The monomer–dimer gas on the dice lattice with two types of bond

The infinite dice lattice has sites A, B and C in each cell (r₁,r₂). With a bare letter meaning cell 0, the bonds of type 1 are the translates of A–B, A–B(−1,0), A–B(0,−1), B–C and B–C(−1,0); those of type 2 are the translates of B–C(0,−1). Dimers cover bonds, no two sharing a site, with activity 2z on type 1 and z on type 2, where z = 1. Bound the pressure p = lim (ln Z)/N per site.

Bounds are rounded outwards (lower ones down, upper ones up). Gaps and percentages come from the printed numbers.

By Heilmann–Lieb the matching polynomial's roots are real, with squares x ≤ 4×10 = 40, as a path continues along bonds of total weight at most 10. So p is the mean of g(x) = ½ ln(1 + x), whose derivatives alternate in sign. By Godsil, ⟨xᵏ⟩ counts closed walks of length 2k on the tree of self-avoiding paths, each outward step weighted by its activity over z.

From A, the paths of 1, 2, … steps weigh 6, 54, 192, 1688, 5616, and the closed walks of 2, 4, … steps 6, 6² + 3×2×9 = 90, 6³ + 2×6×54 + 3×2×9² + 192 = 1542, then 28394 and 546406.
From B, the paths of 1, 2, … steps weigh 11, 40, 364, 1192, 10624, and the closed walks of 2, 4, … steps 11, 11² + 3×2×4 + 2×2×3 + 4 = 161, 11³ + 2×11×40 + 3×2×4² + 2×2×3² + 4² + 364 = 2723, then 49777 and 953611.
From C, the paths of 1, 2, … steps weigh 5, 46, 172, 1496, 5008, and the closed walks of 2, 4, … steps 5, 5² + 2×2×9 + 10 = 71, 5³ + 2×5×46 + 2×2×9² + 10² + 172 = 1181, then 21383 and 407205.
With three rings of 4 bonds per cell, of total weight 32, the mean first departs from that on the tree of all non-reversing paths at k = 4: 33270 − 8×32/3 = 99554/3.

For k = 0, 1, …, the moments mₖ = ⟨xᵏ⟩ begin 1, 22/3, 322/3, 5446/3, 99554/3, 1907222/3, 37690978/3, 761448710/3. The means of (40 − x)xᵏ begin 98/3, 186, 2478, 118286/3, 691646, 38597902/3.

A Gauss, Radau or Lobatto rule replaces the spectrum by a few weighted nodes with the same moments up to order K, fixing none, one or both ends of x's range as nodes. The others are the roots of a polynomial that is orthogonal under the weight which vanishes at those ends. The rule integrates a Hermite interpolant of g, whose remainder has one sign, so rules with a node at 0 give lower bounds and the others upper bounds.
K = 1: Lobatto gives (49/60) g(0) + (11/60) g(40), so p ≥ 0.340.
   Gauss gives g(22/3), so p ≤ 1.061.
K = 2: Radau gives (241/483) g(0) + (242/483) g(161/11), so p ≥ 0.688.
   Radau gives 0.9522 g(279/49) + (241/5043) g(40) ≈ 0.905 + 0.089, so p ≤ 0.994.
K = 3: Lobatto gives 0.4676 g(0) + 0.52334 g(413/31) + 0.0090286 g(40) ≈ 0 + 0.6965 + 0.0168, so p ≥ 0.713.
   Gauss, from the roots of 241x² − 4627x + 8064, gives 0.6479 g(1.939) + 0.3521 g(17.26) ≈ 0.3492 + 0.5114, so p ≤ 0.861.
K = 4: Radau, from the roots of 72x² − 1949x + 10703, gives 0.3867 g(0) + 0.3890 g(7.658) + 0.2243 g(19.41) ≈ 0 + 0.420 + 0.338, so p ≥ 0.758.
   Radau, from the roots of 26073x² − 465241x + 671202, gives 0.6122 g(1.583) + 0.3854 g(16.26) + 0.002437 g(40) ≈ 0.290 + 0.549 + 0.005, so p ≤ 0.844.
K = 5: Lobatto, from the roots of 335601x² − 8702415x + 44797228, gives 0.37745 g(0) + 0.3747 g(7.082) + 0.24743 g(18.85) + 0.00039389 g(40) ≈ 0 + 0.3915 + 0.3697 + 0.0007, so p ≥ 0.761.
   Gauss, from the roots of 86905x³ − 2682543x² + 19255796x − 11044432, gives 0.47914 g(0.62726) + 0.34304 g(10.02) + 0.17782 g(20.22) ≈ 0.1166 + 0.4116 + 0.2716, so p ≤ 0.800.

Gaps are relative to the last row's midpoint, p ≈ 0.773, and K = 9 is skipped.
K | p ≥ | p ≤ | gap/p
6 | 0.769 | 0.795 | 3.4%
7 | 0.7707 | 0.7803 | 1.2%
8 | 0.7723 | 0.7787 | 0.83%
10 | 0.7728 | 0.7744 | 0.21%
11 | 0.77283 | 0.77336 | 0.069%
These rules and 11 exact moments took 0.2 s. The Mayer series begins 11/3 − 161/6 + 2723/9 − 49777/12 ≈ −3869, with growing terms. Over a range of z, K = 8 gives:
z | p ≥ | p ≤
1/4 | 0.40832 | 0.40851
1/2 | 0.5785 | 0.5800
1 | 0.7723 | 0.7787
2 | 0.981 | 1.003
4 | 1.200 | 1.251
10 | 1.496 | 1.620

The covered share of the sites is ρ = ⟨zx/(1 + zx)⟩. Its derivatives in x alternate too, and the rules without the top node are Padé approximants. These are the first few.
ρ ≤ 22z/(3 + 22z) = 0.8800
ρ ≥ 242z/(33 + 483z) ≥ 0.4689
ρ ≤ (5302z + 24192z²)/(723 + 13881z + 24192z²) ≤ 0.7603
ρ ≥ (1584z + 19694z²)/(216 + 5847z + 32109z²) ≥ 0.5574
ρ ≤ (1911910z + 31032536z² + 33133296z³)/(260715 + 8047629z + 57767388z² + 33133296z³) ≤ 0.6661
K = 11 gives 0.5865 ≤ ρ ≤ 0.5892. The Bethe approximation, which ignores rings, gives p ≈ 0.77201, and that lies 0.11% of p below the lower bound.